A dodecomino in the magnetic field B = 1.5

· · ■ · ·
· · ■ ■ ■
■ ■ ■ ■ ·
■ ■ ■ · ·
· · ■ · ·

These unit squares have the origin at the picture's lower left corner. Bound the lowest eigenvalue λ₁ of the continuum (−i∇ − A)², with curl A = B and hard walls.

Bounds, including that on |A|, are rounded outwards (lower ones down, upper ones up). Percentages come from the printed bounds.

The flux is 1.5×12/2π = 2.86 quanta. Take A = B(0.1x − 0.5y + 1, 0.5x − 0.1y − 1).

hull corner | A/B | squared
(3, 0) | (1.3, 0.5) | 1.94
(5, 3) | (0, 1.2) | 1.44
(5, 4) | (−0.5, 1.1) | 1.46
(3, 5) | (−1.2, 0) | 1.44
(2, 5) | (−1.3, −0.5) | 1.94
(0, 3) | (−0.5, −1.3) | 1.94
(0, 1) | (0.5, −1.1) | 1.46
(2, 0) | (1.2, 0) | 1.44

So |A| ≤ 1.4B, and by the triangle inequality no √λₙ moves faster than 1.4 per unit of B. If the bound so carried for level n exceeds Ritz value n − 1, Lehmann–Goerisch restores tight lower bounds below n. Each step thus spends at least one level. At B = 0, where Lehmann–Goerisch starts the chain from Liu's bound on a higher level, 3.0767 ≤ λ₁ ≤ 3.0772. Each row carries one bound to the next field, checks it against the Ritz value below it, and encloses λ₁ there.

at the old B | new B | carried bound | Ritz | λ₁
λ₂₃ ≥ 33.09 | 0.09 | (√33.09 − 0.126)² ≥ 31.65 | λ₂₂ ≤ 31.30 | 3.077 to 3.079
λ₂₂ ≥ 31.07 | 0.13 | (√31.07 − 0.056)² ≥ 30.44 | λ₂₁ ≤ 30.06 | 3.078 to 3.079
λ₂₁ ≥ 29.81 | 0.19 | (√29.81 − 0.084)² ≥ 28.89 | λ₂₀ ≤ 28.77 | 3.080 to 3.081
λ₂₀ ≥ 28.49 | 0.2 | (√28.49 − 0.014)² ≥ 28.34 | λ₁₉ ≤ 28.05 | 3.080 to 3.082
λ₁₉ ≥ 27.81 | 0.32 | (√27.81 − 0.168)² ≥ 26.06 | λ₁₈ ≤ 25.77 | 3.087 to 3.088
λ₁₈ ≥ 25.61 | 0.35 | (√25.61 − 0.042)² ≥ 25.18 | λ₁₇ ≤ 25.08 | 3.089 to 3.090
λ₁₇ ≥ 24.83 | 0.39 | (√24.83 − 0.056)² ≥ 24.27 | λ₁₆ ≤ 23.98 | 3.092 to 3.093
λ₁₆ ≥ 23.80 | 0.47 | (√23.80 − 0.112)² ≥ 22.71 | λ₁₅ ≤ 22.53 | 3.099 to 3.100
λ₁₅ ≥ 22.36 | 0.55 | (√22.36 − 0.112)² ≥ 21.31 | λ₁₄ ≤ 21.11 | 3.107 to 3.109
λ₁₄ ≥ 20.96 | 0.62 | (√20.96 − 0.098)² ≥ 20.07 | λ₁₃ ≤ 19.93 | 3.116 to 3.117
λ₁₃ ≥ 19.79 | 0.67 | (√19.79 − 0.07)² ≥ 19.17 | λ₁₂ ≤ 19.04 | 3.122 to 3.124
λ₁₂ ≥ 18.94 | 0.86 | (√18.94 − 0.266)² ≥ 16.69 | λ₁₁ ≤ 16.56 | 3.152 to 3.153
λ₁₁ ≥ 16.49 | 0.92 | (√16.49 − 0.084)² ≥ 15.81 | λ₁₀ ≤ 15.66 | 3.163 to 3.164
λ₁₀ ≥ 15.62 | 1 | (√15.62 − 0.112)² ≥ 14.74 | λ₉ ≤ 14.63 | 3.178 to 3.180
λ₉ ≥ 14.49 | 1.09 | (√14.49 − 0.126)² ≥ 13.54 | λ₈ ≤ 13.48 | 3.197 to 3.199
λ₈ ≥ 13.38 | 1.19 | (√13.38 − 0.14)² ≥ 12.37 | λ₇ ≤ 12.23 | 3.220 to 3.222
λ₇ ≥ 12.18 | 1.31 | (√12.18 − 0.168)² ≥ 11.03 | λ₆ ≤ 10.88 | 3.251 to 3.252
λ₆ ≥ 10.81 | 1.35 | (√10.81 − 0.056)² ≥ 10.44 | λ₅ ≤ 10.26 | 3.262 to 3.263
λ₅ ≥ 10.19 | 1.46 | (√10.19 − 0.154)² ≥ 9.230 | λ₄ ≤ 9.022 | 3.293 to 3.294
λ₄ ≥ 8.963 | 1.5 | (√8.963 − 0.056)² ≥ 8.630 | λ₃ ≤ 6.447 | 3.30496 to 3.30567

After 20 steps with 2001 quintic functions (9.6 s), 3.30496 ≤ λ₁ ≤ 3.30567, a width of 0.31% of the magnetic shift, which is about 3.30567 − 3.0767 = 0.22897. Also 4.513 ≤ λ₂ ≤ 4.515 and 6.444 ≤ λ₃ ≤ 6.447. The Landau bound λ₁ ≥ B reaches 45% of λ₁, and the diamagnetic bound, which is the field-free 3.0767, reaches 93%. Uncertified, the field-free state has the position covariance C ≈ [0.509, 0.188; 0.188, 0.286], so its shift B² det C/tr C ≈ 0.312 in the best linear gauge is 1.36 times the true one.